Temple and Lehmann bounds for an algebraic well in the p wave

In the continuum in three dimensions, H = −∇² + V(r) (ħ = 1, mass ½), with V(r) = −200/(1 + r⁴). Bound the lowest level E with ℓ = 1, using N-term polynomials in r times r² e^(−5r) or in r² times r² e^(−5r²) as reduced radial functions. Errors are relative to the binding energy.

Bounds are rounded outwards (lower ones down, upper ones up), and Temple's parameter ρ is rounded down. Errors and the gap come from the printed numbers.

Temple's bound, E ≥ ⟨H⟩ − σ²/(ρ − ⟨H⟩) with σ² = ⟨H²⟩ − ⟨H⟩², follows from (H − E)(H − ρ) ≥ 0. It needs a ρ above ⟨H⟩ and no higher than the rest of this sector's spectrum. Interval arithmetic shows V + 2/r² ≥ −0.42 + 1.445/sinh²(0.85r) − 226.1714 sech²(0.85r). That Pöschl–Teller potential, a constant plus α²s(s − 1)/sinh²(αr) − α²b(b + 1) sech²(αr) with α = 0.85, s = 2 and b = 17.2, adds −α²(b − s − 2n)² to that constant for n nodes. It therefore has its second level at −0.42 − (0.85·13.2)² ≈ −126.31, so take ρ = −127. For reference, node counting gives −160.669143 < E < −160.669142. The tables give the N-term Ritz upper bound, that state's variance and Temple bound, and Lehmann's lower bound. Brackets give errors from the middle of the node count's interval.

For u = r² e^(−5r), Hu/u = 20/r − 25 − 200/(1 + r⁴). ⟨1/r⟩ = 5/2 = 2.5 and ⟨1/(1 + r⁴)⟩ ≈ 0.897096, so ⟨H⟩ ≈ −154.419. The square is 400/r² − 1000/r + 625 − 8000/(r(1 + r⁴)) + 10000/(1 + r⁴) + 40000/(1 + r⁴)², so ⟨H²⟩ ≈ 3333.333 − 2500.000 + 625.000 − 18836.486 + 8970.958 + 32967.944 ≈ 24560.75 and σ² ≈ 715.5. Temple subtracts 715.5/27.42 ≈ 26.09.
With u normalized and ru added, the matrices of 1, H and H² are S ≈ [[1, 0.5], [0.5, 0.3]], H ≈ [[−154.419, −76.3778], [−76.3778, −42.662]] and G ≈ [[24560.7, 11945.6], [11945.6, 6401.24]]. From the unrounded entries, Ritz's equation is λ² + 252.199λ + 15085.3 ≈ 0. Lehmann's bound, the best Temple bound in the span, is the root below ρ of det(G − ρH − λ(H − ρS)), here λ² + 203.707λ + 4339.84 ≈ 0.
N | Ritz | its σ² | its Temple bound | Lehmann
1 | −154.4 (3.9%) | 715 | −181 (13%) | −181 (13%)
2 | −154.6 (3.8%) | 781 | −183 (14%) | −180 (12%)
3 | −158.8 (1.2%) | 195 | −165.0 (2.7%) | −164.3 (2.3%)
4 | −160.09 (0.36%) | 163 | −165.1 (2.8%) | −162.8 (1.3%)
6 | −160.45 (0.14%) | 33.8 | −161.47 (0.50%) | −161.28 (0.38%)
8 | −160.609 (0.037%) | 31.3 | −161.55 (0.55%) | −161.01 (0.21%)
At N = 8 (2.1 s), the Ritz state's innermost 1% of probability carries 71% of σ², and its outermost 1% carries 8%.

For u = r² e^(−5r²), Hu/u = 50 − 100r² − 200/(1 + r⁴). ⟨r²⟩ = 1/4 = 0.25 and ⟨1/(1 + r⁴)⟩ ≈ 0.92784973, so ⟨H⟩ ≈ −160.569946. The square is 2500 − 10000r² + 10000r⁴ − 20000/(1 + r⁴) + 40000r²/(1 + r⁴) + 40000/(1 + r⁴)², so ⟨H²⟩ ≈ 2500.000 − 2500.000 + 875.000 − 18556.995 + 8792.024 + 34681.621 ≈ 25791.650 and σ² ≈ 8.942. Temple subtracts 8.942/33.57 ≈ 0.2664.
Adding r²u gives S ≈ [[1, 0.25], [0.25, 0.0875]], H ≈ [[−160.57, −40.2101], [−40.2101, −12.9926]] and G ≈ [[25791.7, 6467.08], [6467.08, 1963.7]]. From the unrounded entries, Ritz's equation is λ² + 277.49459λ + 18774.401 ≈ 0. Lehmann's is λ² + 276.37593λ + 18582.975 ≈ 0.
N | Ritz | its σ² | its Temple bound | Lehmann
1 | −160.569 (0.062%) | 8.94 | −160.84 (0.11%) | −160.84 (0.11%)
2 | −160.574 (0.059%) | 8.81 | −160.84 (0.11%) | −160.84 (0.11%)
3 | −160.6488 (0.013%) | 2.55 | −160.725 (0.035%) | −160.725 (0.035%)
4 | −160.66829 (0.00053%) | 0.142 | −160.6726 (0.0022%) | −160.6725 (0.0021%)
6 | −160.669055 (0.000054%) | 0.0218 | −160.66971 (0.00035%) | −160.66970 (0.00035%)
8 | −160.6691394 (1.9×10⁻⁶%) | 0.000876 | −160.669166 (0.000015%) | −160.669165 (0.000014%)
At N = 8 (1.8 s), the Ritz state's innermost 1% of probability carries 4% of σ², and its outermost 1% carries 60%. The node count's ρ = −117.2 would take Lehmann's bound to −160.669159 (0.000010%).

With ρ = −127, the tables give at best −160.669165 ≤ E ≤ −160.6691394, a gap of 0.000016%.